Carrying a lower bound's operators from one molecule to another: one N–Cl σ bond and three lone pairs of chloramine with the three bonds at N each 8° out of plane

Chloramine (ClH₂N, SMILES NCl), with the three bonds at N each 8° out of plane. Its heavy atoms lie in the xy plane. Bond lengths in Å: N–Cl 1.75. We keep 8 electrons in 5 atom-centred combinations of RHF/6-31G* orbitals, and freeze the other 18. They are 1 = s(Cl), 2 = sp(N→Cl), 3 = sp(Cl→N), 4 = p(N), 5 = pz(Cl).

Let a_p and b_p remove an up and a down electron from orbital p, and E_pq = a_p†a_q + b_p†b_q. Then H = Σ h_pq E_pq + ½ Σ (pq|rs) (E_pq E_rs − δ_qr E_ps) is defined by these rounded integrals, with h_pq = h_qp and (pq|rs) = (qp|rs) = (rs|pq). Any others are set to zero. That can drop small repulsion integrals, apart from their mean field, which we add to h. With that and the rounding, this H is only a model of the active space. Energies are in millihartree.
h11 = −3797, h22 = −3551, h33 = −3579, h44 = −3104, h55 = −3279, h12 = −66, h13 = −350, h14 = 7, h23 = −340, h24 = −120, h34 = −16
(11|11) = 607, (11|22) = 295, (11|33) = 521, (11|44) = 249, (11|55) = 527, (22|22) = 841, (22|33) = 423, (22|44) = 640, (22|55) = 317, (33|33) = 626, (33|44) = 331, (33|55) = 499, (44|44) = 679, (44|55) = 267, (55|55) = 530
(12|12) = 4, (13|13) = 81, (15|15) = 110, (23|23) = 15, (24|24) = 52, (25|25) = 2, (34|34) = 4, (35|35) = 39
(11|12) = 13, (11|13) = −31, (11|23) = −8, (11|24) = 9, (11|34) = −6, (22|12) = −31, (22|13) = 67, (22|14) = −3, (22|23) = 10, (22|24) = 19, (22|34) = 3, (33|12) = 4, (33|13) = 66, (33|14) = −2, (33|23) = 26, (33|24) = 14, (33|34) = −5, (44|12) = −24, (44|13) = 47, (44|14) = −4, (44|23) = −3, (44|24) = 21, (44|34) = 7, (55|12) = 3, (55|13) = 23, (55|23) = 5, (55|24) = 9, (55|34) = −5
(12|13) = −12, (13|14) = −2, (13|23) = 19, (13|24) = 3, (14|24) = −3, (15|35) = 26, (23|24) = 2

E₀ is the lowest energy of this finite-basis H for 8 electrons with total spin 0. ⟨H⟩ is linear in the moments γ_pq = ⟨E_pq⟩ and Γ(pq|rs) = ⟨E_pq E_rs⟩ − δ_qr γ_ps, the spin-free one- and two-electron reduced density matrices (RDMs). As H is real, we can take the state to be real, with γ_pq = γ_qp and Γ(pq|rs) = Γ(rs|pq) = Γ(qp|sr). Minimizing ⟨H⟩ over all values of the moments that meet a chosen set of necessary conditions is a semidefinite program, and gives a lower bound (the variational 2-RDM method, or bootstrap).

Our operators are the excitations E_pq, the triplet excitations M_pq = √6 b_p†a_q, the singlet pairs S_pq = b_q a_p + b_p a_q, the triplet pairs T_pq = √6 a_q a_p, the hole pairs S† and T†, and c_p = √2 a_p and c†. The square roots only clear fractions. Averaging a state over all directions of its spin leaves γ and Γ unchanged, so we always do so, for trial states too. Then γ and Γ determine the averages of our operators' products. Normal ordering gives
⟨S_pq†S_rs⟩ = Γ(pr|qs) + Γ(ps|qr)
⟨T_pq†T_rs⟩ = Γ(pr|qs) − Γ(ps|qr)
For holes, add 2δ_pq w_rs + 2δ_rs w_pq − δ_ps w_rq − δ_rq w_ps to each Γ(pq|rs), where w = δ − γ.

The N-representability conditions that we impose are:
- Sum rules, two for the number of electrons and one for the total spin: Σ γ_pp = 8, Σ_r Γ(pq|rr) = 7γ_pq and Σ_r Γ(pr|rq) = −2γ_pq.
- Box bounds: 0 ≤ γ_pp ≤ 2, 0 ≤ Γ(pp|qq) ≤ 4, and any other γ is within ±1 and Γ within ±2.
- ⟨A†A⟩ ≥ 0 for each single operator A above.
- The square O†O has ⟨O†O⟩ ≥ 0 for every real combination O of the operators in a chosen basis, so that their moment matrix ⟨A†B⟩ is positive semidefinite. It has a block for each type of operator, and the constant 1 counts as type E. Complete blocks give the P (S, T), Q (S†, T†) and G (E, M) conditions. With only two holes, Q alone would already be exact.

This H is small enough to diagonalize, so we do that first. To make a trial state, we take the main kets of the exact lowest state, and optimize and round their amplitudes. This trial state, which we don't normalize, gives an upper bound. In its kets, pq creates the singlet pair a_p†b_q† + a_q†b_p†, and pp creates a_p†b_p†.
ψ = 100|11 23 44 55⟩ + 80|11 22 44 55⟩ + 76|11 33 44 55⟩ − 5|11 22 33 55⟩ − 5|22 33 44 55⟩ − 4|12 33 44 55⟩ − 3|11 22 33 44⟩ − 3|13 22 44 55⟩
Its energy is U ≈ −16771.569, and its correlation energy, counted from the determinant of its most occupied natural orbitals, is 23. The orbitals hold 2.00, 1.02, 0.98, 2.00 and 2.00 electrons. By the gap we mean U minus the lower bound, and by a gain or loss a rise or fall of the lower bound. We also solve with complete blocks beforehand, and use that bound and E₀ to judge our progress and decide when to stop.

We start from 21 operators, and add 17 by a quick search that, after each solve, takes the candidate with the highest estimated gain per operator. That gives this basis:
Block E: 1, E12, E14, E22, E23, E32, E33, E42, E44
Block M: M22, M23, M32, M33, M51, M53
Block S: S22, S23, S33
Block S†: all but S15†, S25†, S35† and S45†
Block T: T23
Block T†: T15†, T23†, T35†
Block c: c2, c3
Block c†: c2†, c3†, c4†
The bound is then −16822.5.

At each step we look for single operators or small groups that would rule out the current minimizer, and shortlist them, mainly by cheap estimates that use ψ. We try each candidate by solving again, and keep the one that raises the bound most per operator. Those that we show or work through are picked afterwards: the winner, and a sample that favours large gains and violations. Choices are made before rounding, and ties or very near ties are broken arbitrarily. Gains, losses and computed bounds follow from the rounded gaps, so a very small gain or loss shows as zero. Moments, matrix entries, weights and other diagnostics are each rounded from unrounded values, so they can disagree in the last digits, or show as zero when small. Numbers are computed in floating point unless they are called proved. Proved bounds are rounded outwards, and the windows between them come from the printed numbers, as do percentages. By the minimizer we mean the optimal moments, taken near their analytic centre if they aren't unique.

In tables, O combines the new operators, and perhaps some already in the basis, so that its square has a negative average at the minimizer.

Steps 1 and 2, showing only what we keep:
step | gap | add | O | ⟨O†O⟩ | in ψ | gain
1 | 50.9 | E34 | E12 − 0.8 E34 | −2.4 | 0.65 | 35.6
2 | 15.33 | E13 | E13 − E14 | −3.8 | 0.01 | 10.96

The dual solution is a certificate: it writes ⟨H⟩ as the bound plus nonnegative terms, such as weighted squares. A term's slack is its value in ψ, so the slacks add up to the gap and show where the bound, or ψ, falls short. In a tight certificate, an operator's square can therefore have a large weight only if the operator nearly annihilates ψ. A certificate's split into squares isn't unique, so squares that we quote in different places can come from different splits. If a square averages to −v at the minimizer, forcing it up to zero should raise the bound by about kv²/2, where k is its stiffness. A new operator often gains more than that, since it allows other squares too. One extra solve gives the stiffness of every square: 1/k = gᵀ(∇²Φ)⁻¹g, where g is the gradient of that average with respect to the independent moments, and Φ = −μ Σ log det is the interior-point solver's barrier, summed over the blocks and scalar inequalities, at the central path's point with μ = gap/200. These estimates can be a poor guide, so we leave them out at steps where box bounds account for much of the gap, and out of a step's table, or its set of worked examples, if that has an estimate far above the gap.

Step 3. The gap is 4.37. We try 40 candidates, and show 9.
Slack in each block or other part of the certificate, leaving out any that rounds to zero: E 2.34, M 0.55, S† 0.75, c† 0.73.
Terms with most slack, taking at most one from each block: the square of E12 − 0.22 E22 + 0.22 E23 − 0.13 E13 + … with weight 296 has 1.3; the square of S11† + 0.61 S44† + 0.39 S55† − 0.31 S14† + … with weight 112 has 0.8.
The off-diagonal moments that lower the minimizer's energy most, relative to ψ, are γ12 = 0.026 (0.001 in ψ; coefficient −132 in ⟨H⟩, counting every term with this moment), Γ(12|44) = 0.06 (0.00 in ψ; coefficient −48 in ⟨H⟩) and Γ(12|22) = 0.046 (0.020 in ψ; coefficient −62 in ⟨H⟩).
add | lowest eigenvector of the enlarged matrix | eigenvalue −v | eigenvector's square in ψ | k | kv²/2 | gain
E21 | 0.6 E12 − 0.5 E13 − 0.5 E22 + 0.08 E21 + … | −0.0066 | 0.0024 | 52000 | 1.1 | 1.50
E41 | 0.7 E41 − 0.5 E33 + 0.4 E32 + 0.3 E22 + … | −0.020 | 0.0028 | 400 | 0.08 | 0.09
M12 | 0.7 M12 + 0.6 M22 + 0.3 M33 + 0.2 M32 + … | −0.059 | 0.0002 | 500 | 0.87 | 2.14
M13 | 0.6 M23 + 0.6 M13 + 0.4 M33 + 0.1 M32 + … | −0.039 | 0.0005 | 1600 | 1.2 | 2.43
M52 | 0.7 M52 − 0.7 M51 + 0.2 M53 | −0.050 | 0.0017 | 620 | 0.78 | 1.18
M54 | 0.7 M54 − 0.7 M53 − 0.2 M51 | −0.038 | 0.0017 | 51 | 0.04 | 0.06
T12† | 0.7 T12† − 0.7 T23† | −0.020 | 0 | 5800 | 1.2 | 1.52
T25† | 0.7 T25† − 0.6 T35† − 0.3 T15† | −0.055 | 0 | 1200 | 1.8 | 1.85
c1† | 0.7 c1† + 0.5 c4† + 0.4 c2† + 0.4 c3† | −0.015 | 0.0044 | 4100 | 0.46 | 1.46
We keep M13, which moves an electron from sp(Cl→N) to s(Cl) and flips its spin. Since M13 puts an electron into the nearly full s(Cl), it nearly annihilates ψ, and its square averages to only 0.0076 there. The new certificate has M13 in the square of M33 + 0.97 M23 + 0.63 M13 − 0.07 M32 + …, with weight 81, and its cross terms with M13 supply 21 of the coefficient 38 of Γ(13|23) in ⟨H⟩.

Steps 4 and 5, showing only what we keep:
step | gap | add | O | ⟨O†O⟩ | in ψ | gain
4 | 1.937 | E31 | E22 − E33 − 0.8 E23 + 0.75 E32 + 0.1 E31 | −0.0090 | 0.0012 | 0.860
5 | 1.077 | M43 | M43 + 0.8 M22 + 0.8 M33 | −0.093 | 0.0076 | 0.570

With 5 operators added, the gap is 0.507. We stop here, and accept this gap against the 0.168 that complete blocks would leave. We try removing each operator in turn, and drop 12 that add little. We keep these, with a gap of 0.511:
Block E: 1, E12, E13, E14, E22, E23, E31, E32, E33, E34, E42, E44
Block M: M13, M22, M23, M32, M33, M43
Block S†: all but S15†, S25†, S35† and S45†
Block T†: T15†, T35†

The sum-of-squares certificate for the conditions that we chose, rounded to rational numbers and verified in exact arithmetic, proves E₀ ≥ −16772.080. These are some of its main squares:
weight | operator | slack
487 | S13† + 0.15 S33† + 0.11 S23† − 0.08 S11† + … | 0.001
114 | E22 − 0.78 E23 − 0.78 E33 − 0.7 E12 + … | 0.13
63 | M13 + 0.87 M23 + 0.76 M33 − 0.37 M32 + … | 0.06
7.7 | M23 + 0.99 M33 + 0.98 M43 − 0.14 M32 + … | 0.10
The operator S33† + S23† puts an electron into the bonding combination of sp(Cl→N) and sp(N→Cl), φ3 + φ2 (where φ_p is orbital p), which already holds 1.97 electrons. So its square averages to only 0.050 in ψ, against 0.79 for S33† alone.
The operator E22 − E23 takes an electron from the antibonding combination of sp(N→Cl) and sp(Cl→N), φ2 − φ3, which holds only 0.04 electrons. So its square averages to only 0.10 in ψ, against 1.4 for E22 alone.
The operator M23 + M33 puts an electron into the bonding combination of sp(N→Cl) and sp(Cl→N), φ2 + φ3, which already holds 1.97 electrons. So its square averages to only 0.12 in ψ, against 1.1 for M23 alone.

With the trial state, we have proved −16772.080 ≤ E₀ ≤ −16771.569, a window of 0.511, or 2.2% of ψ's correlation energy. Our earlier diagonalization gave E₀ ≈ −16771.737, so the lower bound is off by 0.343 and the upper by 0.168.

The next molecule: N-methylformamide (C₂H₅NO, SMILES CNC=O, with its heavy atoms numbered from the left), with its C1–N bond stretched from 1.44 to 1.70 Å. Its heavy atoms lie in the xy plane. We keep 8 electrons in 5 atom-centred combinations of RHF/6-31G* orbitals, and freeze the other 24. They are 1 = sp(O), 2 = sp(N→C1), 3 = sp(C1→N), 4 = pz(N), 5 = p(O). We choose molecules whose active orbitals, when localized, have the same pattern of σ and π bonds, if any. We number each one's orbitals to match the last as well as we can, by their integrals and mean-field density, and carry each operator over by those numbers. H now has these integrals:
h11 = −3750, h22 = −3183, h33 = −2115, h44 = −2950, h55 = −3379, h12 = −13, h13 = 9, h15 = −27, h23 = −303, h25 = 17, h35 = 2
(11|11) = 874, (11|22) = 193, (11|33) = 138, (11|44) = 221, (11|55) = 698, (22|22) = 876, (22|33) = 446, (22|44) = 610, (22|55) = 221, (33|33) = 709, (33|44) = 327, (33|55) = 153, (44|44) = 595, (44|55) = 251, (55|55) = 735
(14|14) = 2, (15|15) = 99, (23|23) = 13, (24|24) = 54, (34|34) = 4
(11|12) = −5, (11|35) = −2, (22|12) = 2, (22|15) = 7, (22|23) = 3, (22|25) = 13, (22|35) = −3, (33|15) = 3, (33|23) = 6, (33|25) = 6, (44|12) = 3, (44|15) = 8, (44|23) = −5, (44|25) = 5, (44|35) = −3, (55|23) = −2, (55|35) = −3
(12|15) = 2, (15|35) = −2, (24|34) = 4, (24|45) = −2

As before, we first diagonalize H, solve with complete blocks, and make a trial state:
ψ = 200|11 22 44 55⟩ + 197|11 23 44 55⟩ + 115|11 33 44 55⟩ + 19|11 22 35 44⟩ − 12|11 25 33 44⟩ − 5|11 22 33 55⟩ − 4|13 22 44 55⟩ + 3|12 33 44 55⟩
Its energy is U ≈ −15601.019, and its correlation energy, counted from the determinant of its most occupied natural orbitals, is 21. The orbitals hold 2.00, 1.21, 0.80, 2.00 and 1.99 electrons.

With the same 31 operators, the bound is −15858.4 and the gap is 257.4. This is what removing some of them would lose, for the last H and for this one:
operator | loss before | loss now
E14 | 4.33 | 0.0
E33 | 1.291 | 0.0
E44 | 97.2 | 13.3
M13 | 2.388 | 0.0
M22 | 0.051 | 0.0
S12† | 42.3 | 20.2
S13† | 435 | 16.3
S33† | 94.0 | 7.9
S34† | 2.222 | 8.4
T15† | 0.267 | 0.0

Steps 1 and 2, showing only what we keep:
step | gap | add | O | ⟨O†O⟩ | in ψ | gain
1 | 257.4 | E52 | E52 + 0.8 E33 | −2.6 | 0.50 | 124.3
2 | 133.1 | E15 | E12 + E15 | −4.2 | <0.01 | 68.3

Step 3. The gap is 64.8. We try 36 candidates.
Terms with most slack: 5.4(2 − Γ(35|55)) has 10; 5.4(2 − Γ(22|35)) has 10.
Off the diagonal, the energy is lowered most by Γ(35|55) = 2 (0.09 in ψ; coefficient −6 in ⟨H⟩), Γ(22|35) = 2 (0.15 in ψ; coefficient −6 in ⟨H⟩), Γ(35|44) = 2 (0.19 in ψ; coefficient −6 in ⟨H⟩) and Γ(24|54) = 2 (0.00 in ψ; coefficient −4 in ⟨H⟩).
As a check, we then solve for each operator not yet in block E, with these gains: E11 → 0.0; E21 → 8.0; E24 → 0.0; E25 → 22.8; E35 → 10.3; E41 → 0.0; E43 → 0.0; E45 → 7.6; E51 → 28.6; E53 → 34.2; E54 → 11.2; E55 → 0.0.
And for each not yet in block M: M11 → 0.0; M12 → 0.0; M14 → 0.0; M15 → 0.6; M21 → 0.0; M24 → 0.0; M25 → 4.7; M31 → 0.0; M34 → 0.0; M35 → 8.4; M41 → 0.0; M42 → 0.0; M44 → 0.0; M45 → 0.3; M51 → 0.1; M52 → 13.1; M53 → 13.4; M54 → 0.0; M55 → 0.0.
And for each not yet in block S†: S15† → 0.6; S25† → 21.7; S35† → 19.4; S45† → 7.7.
And for each not yet in block T†: T12† → 0.1; T13† → 0.6; T14† → 0.0; T23† → 0.0; T24† → 0.0; T25† → 0.0; T34† → 0.0; T45† → 0.0.
The best of these is also the best of our candidates. We keep E53, which moves an electron from sp(C1→N) to p(O). Since E53 puts an electron into the nearly full p(O), it nearly annihilates ψ, and its square averages to only 0.013 there. The new certificate has E53 in the square of E53 − 0.59 E15 − 0.45 E52 − 0.014 E22 + …, with weight 71, and its cross terms with E53 supply −2.0 of the coefficient −6 of Γ(22|35) in ⟨H⟩.

Step 4. The gap is 30.6. We try 37 candidates, and show 11.
Slack by part: box bounds 27.5, E 2.8, M 0.3.
(a) The minimizer has Γ(24|45) = 2 (0.08 in ψ; coefficient −4 in ⟨H⟩). For A = T24† and B = T45†,
⟨A†A⟩ = 6 − 3γ22 − 3γ44 + Γ(22|44) − Γ(24|42) = 0
⟨A†B⟩ = 3γ25 + Γ(24|45) − Γ(25|44) = 1.87, ⟨B†B⟩ = 6 − 3γ44 − 3γ55 + Γ(44|55) − Γ(45|54) = 0
So O = A − B has ⟨O†O⟩ = −3.7, against 0 in ψ.
Adding T24† and T45† would constrain Γ(24|45), whose box-bound term has slack 7.7. They gain 7.5, though neither helps alone.
(b) The minimizer has Γ(35|55) = 1.92 (0.09 in ψ; coefficient −6 in ⟨H⟩), γ33 = 0.80, γ35 = 0.11, γ55 = 1.99, Γ(33|55) = 1.59, Γ(35|53) = −0.79 and Γ(55|55) = 1.98. For O = S35† − S55†,
⟨O†O⟩ = [2 − γ33 − γ55 + Γ(33|55) + Γ(35|53)] + [4 − 4γ55 + 2Γ(55|55)] − 2[2Γ(35|55) − 2γ35] = 0.01 + 0.00 − 7.24 = −7.23, against 0.01 in ψ.
Adding S35† gains 6.6.
(c) The minimizer has Γ(12|15) = −2 (0.00 in ψ; coefficient 4 in ⟨H⟩), γ11 = 2.00, γ22 = 1.21, Γ(11|11) = 2.00, Γ(22|55) = 2.41 and Γ(25|52) = −1.19. For O = S11† + S25†,
⟨O†O⟩ = [4 − 4γ11 + 2Γ(11|11)] + [2 − γ22 − γ55 + Γ(22|55) + Γ(25|52)] + 4Γ(12|15) = 0.00 + 0.02 − 8.00 = −7.98, against less than 0.01 in ψ.
Adding S25† would constrain Γ(24|54) and Γ(12|15), whose box-bound terms have slack 8.0 + 8.0 = 16.0. It gains 26.4.
Gains from other candidates: E11 → 10.3; E51 → 8.1; E54 → 11.8; M15 → 3.7; M42 and M54 → 8.2; M45 → 3.8; M52 → 3.0; T24†, T34† and T45† → 12.1.
We keep S25†, which puts a singlet pair into sp(N→C1) and p(O).

Step 5. The gap is 4.18. We try 31 candidates, and show 8.
Slack by part: box bounds 3.81, E 0.27, M 0.09, S† 0.01.
add | O | ⟨O†O⟩ | in ψ | gain
E11 | E53 + 0.8 E11 − 0.6 E44 | −2.8 | 0.25 | 3.80
E54 | E54 + 0.7 E34 | −2.2 | 0.47 | 3.83
M15 | M13 − M15 | −7.6 | <0.01 | 3.84
M44, M53 | M44 − M53 | −7.6 | 0.01 | 4.04
M45 | M43 − M45 | −3.8 | <0.01 | 3.81
S35† | S35† − S55† | −7.6 | 0.01 | 3.94
S45† | S34† + S45† | −3.8 | 0 | 4.12
T34†, T45† | T34† + T45† | −3.8 | 0 | 3.81
We keep S45†, which puts a singlet pair into pz(N) and p(O). The new certificate has S45† in the square of S45† − 0.1 S24† + …, with weight 205.

With 5 operators added, the gap is 0.061. We stop here, and accept this gap against the 0.018 that complete blocks would leave. We try removing each operator in turn, and drop E14, E31, E34, E42, M43 and S14†, which add little. The gap is then 0.061.

The sum-of-squares certificate for the conditions that we chose, rounded to rational numbers and verified in exact arithmetic, proves E₀ ≥ −15601.081. These are some of its main squares:
weight | operator | slack
277 | E53 + 0.18 E15 − 0.06 E23 − 0.04 + … | 0.019
163 | M23 + 0.63 M33 + 0.14 M22 + 0.09 M32 + … | 0.002
149 | M13 − 0.03 M22 − 0.03 M33 + … | 0.008
111 | E52 + 0.23 E44 + 0.12 E15 − 0.4 + … | 0.017
To see why E53 and E23 go together, note that E53|11 22 35 44⟩ = E23|11 23 44 55⟩. These kets have amplitudes 19 and 197 in ψ, so they cancel in E53 − 0.096 E23. Its square averages to 0.00004 in ψ, against 0.013 for E53 alone.

With the trial state, we have proved −15601.081 ≤ E₀ ≤ −15601.019, a window of 0.062, or 0.30% of ψ's correlation energy. Our earlier diagonalization gave E₀ ≈ −15601.038, so the lower bound is off by 0.043 and the upper by 0.019.

Here is a summary, with the gap that each H has if we give it the final basis, or complete blocks:
molecule | gap at first | added | dropped | kept | gap then | with the final basis | with complete blocks
1 | 50.9 | 5 | 12 | 31 | 0.511 | 176.0 | 0.168
2 | 257.4 | 5 | 6 | 30 | 0.061 | 0.061 | 0.018